The lowest Pᵉ level of four bosons on a centre of charge 43, by a homotopy in the repulsion

Four identical spinless bosons of unit mass and charge −1 move around a fixed charge Z = 43. In the continuum and in atomic units, H = Σᵢ(pᵢ²/2 − 43/rᵢ) + Σᵢ<ⱼ 1/rᵢⱼ. The sector Pᵉ has L = 1 and even parity, with multiplets at E₁ ≤ E₂ ≤ …. Enclose E₁, starting from the fact that E₃ and the levels below it are at least what they would be without repulsion.

Bounds on energies are rounded outwards (lower ones down, upper ones up). Gaps and distances come from the printed numbers.

In lengths 1/Z, H/Z² = H₀ + λV, where H₀ is hydrogenic, V is the repulsion and λ = 1/Z. As V ≥ 0, each level eₖ(λ) rises with λ, so a lower bound proved at one λ holds at all larger ones. Near λ = 0:
k | configuration | eₖ(0) | slope
1 | 1s²2p3p | −85/72 ≥ −1.18056 | 1.4526
2 | 1s²2p4p | −37/32 ≥ −1.15625 | 1.3226
3 | 1s²2p5p | −229/200 ≥ −1.14500 | 1.2600

Temple's inequality needs a lower bound on e₂ above the trial energy. To first order, e₁ passes e₂(0) at Z = 1.4526/0.02431 = 59.8. So we start higher, from ρ = e₃(0), and raise λ, if there's room, until the level beneath has nearly reached ρ. The Lehmann–Goerisch method, in ball arithmetic, then bounds all levels under ρ from below, and the best bound so far on the top one is the next ρ. The trial functions are sums of Gaussians exp(−Σ aᵢⱼ rᵢ·rⱼ) times one component of u × v, with u and v linear in the rᵢ, projected on Pᵉ.

1. λ = 0.00761, with ρ = −1.14500 ≤ e₃. First order would put e₂ at −1.1462. With 280 Gaussians (350 s) the Ritz values are −1.16956 and −1.14624, and the lower bounds −1.16960 and −1.14691. The top Ritz value is 0.00124 below ρ, and the new bound on e₂ is 0.00067 below that.

So E₂ ≥ −1.14691Z² for every Z ≤ 131. The chain has kept 83% of the distance from e₂(0) to e₃(0). With this ρ, one vector of 240 Gaussians, reoptimized for each Z, gives the following, where gaps are relative to the upper bound's rise above e₁(0).
Z | e₁ ≤ | distance below ρ | e₁ ≥ | gap
43 | −1.147414 | 0.000504 | −1.147985 | 1.7%
44 | −1.148153 | 0.001243 | −1.148388 | 0.73%
45 | −1.148860 | 0.001950 | −1.149007 | 0.46%
47 | −1.150185 | 0.003275 | −1.150272 | 0.29%

For Z = 43, multiplying by 1849 gives −2122.63 ≤ E₁ ≤ −2121.56 and E₂ − E₁ ≥ 0.93. The bare e₂(0) would have been 0.0088 too low. No such chain can start above H₀'s continuum, which is no higher than −9/8 in this sector. To first order e₁ gets there at Z = 26.